Choosing moments to bound the energy of a complete bipartite graph of 2 and 4 sites in the Hubbard model

The six sites have one orbital each, and the eight bonds are 2–3, 1–3, 1–4, 1–5, 1–6, 2–4, 2–5 and 2–6. The Hamiltonian is H = −t Σ hᵢⱼ + U Σ nᵢ↑nᵢ↓, where hᵢⱼ = Σσ (c†ᵢσ cⱼσ + h.c.) hops along a bond. Here t = 1 and U = 8, so energies are in units of t.

E₀ is the lowest energy of this finite lattice model with six electrons. Which of 10 families of constraints raise a lower bound on it most cheaply?

Bounds are rounded outwards (lower ones down, upper ones up, after a tiny safety margin that can shift even round values). Unless stated otherwise, gaps and percentages come from the printed numbers.

The one-electron levels are ±2.828 and 0 (four times), so six free electrons leave an open shell, with four in the four orbitals at 0, at a total of −5.66. With the interaction, the best determinant found, with Sᶻ = 1, gives E₀ ≤ −1.85455, and a Lanczos vector of spin 1 over 400 determinants gives E₀ ≤ −2.14762. Their difference, 0.29307, serves as the correlation energy.

A ground state makes the matrix ⟨A†B⟩ positive semidefinite for A, B in any list of operators, and has ⟨A†(Σnᵢ − 6)⟩ = 0, so the least ⟨H⟩ under these conditions is a lower bound. The first list has 1, cᵢσ, nᵢ, nᵢ↑nᵢ↓, cᵢ↑cᵢ↓, the spins Sᵢ and their adjoints. Averaging over spin rotations, particle–hole conjugation and the 48 permutations of the sites that preserve H leaves 15 unknown moments, and the bound is −5.65686, which up to rounding is no better than dropping the interaction. No state has the optimal moments found. They make site 1 empty, single and double with probabilities p₀ = 0.000, p₁ = 1.000 and p₂ = 0.000, for which Cauchy–Schwarz limits √(⟨h₁₃⟩² + ⟨h₁₄⟩² + ⟨h₁₅⟩² + ⟨h₁₆⟩²) to √(8p₁)(√p₀ + √p₂) = 0.00, yet they have √(0.707² + 0.707² + 0.707² + 0.707²) = 1.41.

At site 1 the equations of motion are
  [c₁↑, H] = −c₃↑ − c₄↑ − c₅↑ − c₆↑ + 8n₁↓c₁↑,
  [n₁↓c₁↑, H] = 8n₁↓c₁↑ − (n₁↓c₃↑ − S⁻₁c₃↓ + c†₃↓c₁↑c₁↓) − (n₁↓c₄↑ − S⁻₁c₄↓ + c†₄↓c₁↑c₁↓) − (n₁↓c₅↑ − S⁻₁c₅↓ + c†₅↓c₁↑c₁↓) − (n₁↓c₆↑ − S⁻₁c₆↓ + c†₆↓c₁↑c₁↓).
They suggest some of these 10 candidates, each taken together with adjoints, spin-rotated images and i ↔ j:
- Hubbard operators: nᵢ↓cᵢ↑ on the 6 sites
- bond hops: c†ᵢσ cⱼσ′ on the 8 bonds
- spin-dressed electrons: Sᶻᵢcⱼ↑ + S⁻ᵢcⱼ↓ on the 8 bonds
- pair-dressed holes: c†ⱼ↓cᵢ↑cᵢ↓ on the 8 bonds
- spin-3/2 operators: S⁺ᵢcⱼ↓ on the 8 bonds
- assisted hops: Σσ (nᵢ,−σ − ½)c†ᵢσ cⱼσ on the 8 bonds
- distant charge dressings: nᵢcₖ↑ on the 7 pairs i, k two bonds apart
- distant pairs: cᵢσ cₖσ′ on the 7 pairs i, k two bonds apart
- three-site operators: the spin-½ parts of c†cc, one factor per site, on the 16 connected triples
- three-site density matrices: ρ ⪰ 0 on the 16 connected triples

Each round tries every candidate left. The table gives the share of the remaining gap that it closes, and in brackets the moments that it adds. Of those that close at least 2% and a third of the round's largest share, the best per added moment is kept. A row ends when its family is kept. We stop after six rounds. Figures for sets whose bounds aren't printed use unrounded values.

candidate | round 1 | round 2 | round 3 | round 4 | round 5 | round 6
Hubbard operators | 78% (3)
bond hops | 48% (11) | 0% (11) | 11% (9) | 0% (9) | 3% (6) | 0.4% (0)
spin-dressed electrons | 0% (6) | 68% (7)
pair-dressed holes | 35% (5) | 3% (7) | 2% (11) | 3% (11) | 22% (9) | 11% (2)
spin-3/2 operators | 0% (6) | 0% (5) | 67% (1)
assisted hops | 32% (21) | 0% (20) | 0% (20) | 0% (20) | 0% (18) | 0.3% (14)
distant charge dressings | 0% (4) | 14% (4) | 0.4% (7) | 1% (7) | 14% (6) | 23% (8)
distant pairs | 0% (9) | 0% (7) | 86% (7) | 59% (7)
three-site operators | 0% (27) | 12% (32) | 97% (34) | 91% (33) | 78% (26)
three-site density matrices | 69% (47) | 87% (44) | 96% (38) | 88% (38) | 71% (36) | 79% (28)

round | added | moments | largest block | seconds for the kept set | E₀ ≥ | gap/correlation energy
1 | Hubbard operators | 18 | 4 | 0.04 | −2.92821 | 266%
2 | spin-dressed electrons | 25 | 6 | 0.05 | −2.40034 | 86%
3 | spin-3/2 operators | 26 | 6 | 0.06 | −2.23197 | 29%
4 | distant pairs | 33 | 6 | 0.06 | −2.18257 | 12%
5 | three-site operators | 59 | 18 | 0.1 | −2.15521 | 2.6%
6 | three-site density matrices | 87 | 18 | 0.2 | −2.14925 | 0.56%

The spin-dressed electrons work together with the Hubbard operators: they raise the bound by under 0.001 in round 1, but by 0.52787 in round 2. Once the spin-3/2 operators are in, the gain from distant pairs falls from 0.218 to 0.04940.

Here are some uncertified moments of the optima found, beside the symmetry-averaged trial state's. Spin correlations are left out where the energy needn't fix them yet.

moment | round 1 | round 2 | round 6 | trial state
⟨n₁↑n₁↓⟩ | 0.053 | 0.048 | 0.049 | 0.049
⟨n₃↑n₃↓⟩ | 0.026 | 0.026 | 0.026 | 0.026
⟨h₁₃⟩ | 0.577 | 0.500 | 0.470 | 0.470
⟨S₁·S₃⟩ | – | −0.429 | −0.330 | −0.331

The mean occupations per one-electron orbital, each rounded on its own, are:

level | round 1 | round 2 | round 6 | trial state
−2.828 | 1.817 | 1.707 | 1.665 | 1.665
0.000 | 1.000 | 1.000 | 1.000 | 1.000
2.828 | 0.184 | 0.293 | 0.335 | 0.336

With the multipliers checked in interval arithmetic, the families kept give −2.14925 ≤ E₀ ≤ −2.14762. For other values of U, here is the bracket with the first list and Hubbard operators, and the share of it that one more family closes.

U | −8 | −2 | 1 | 2 | 4 | 16
E₀ ≤ | −26.147 | −10.278 | −4.908 | −4.278 | −3.305 | −1.196
E₀ ≥ | −26.929 | −10.745 | −5.179 | −4.745 | −4.001 | −1.798
bond hops | 0% | 0% | 0% | 0% | 0% | 0%
spin-dressed electrons | 7% | 3% | 87% | 84% | 74% | 66%
pair-dressed holes | 23% | 10% | 1% | 1% | 2% | 2%
spin-3/2 operators | 0% | 0% | 0% | 0% | 0% | 0%
assisted hops | 0% | 0% | 0% | 0% | 0% | 0%
distant charge dressings | 23% | 41% | 33% | 28% | 22% | 6%
distant pairs | 0% | 0% | 0% | 0% | 0% | 0%
three-site operators | 15% | 16% | 6% | 10% | 14% | 7%
three-site density matrices | 88% | 82% | 83% | 84% | 86% | 88%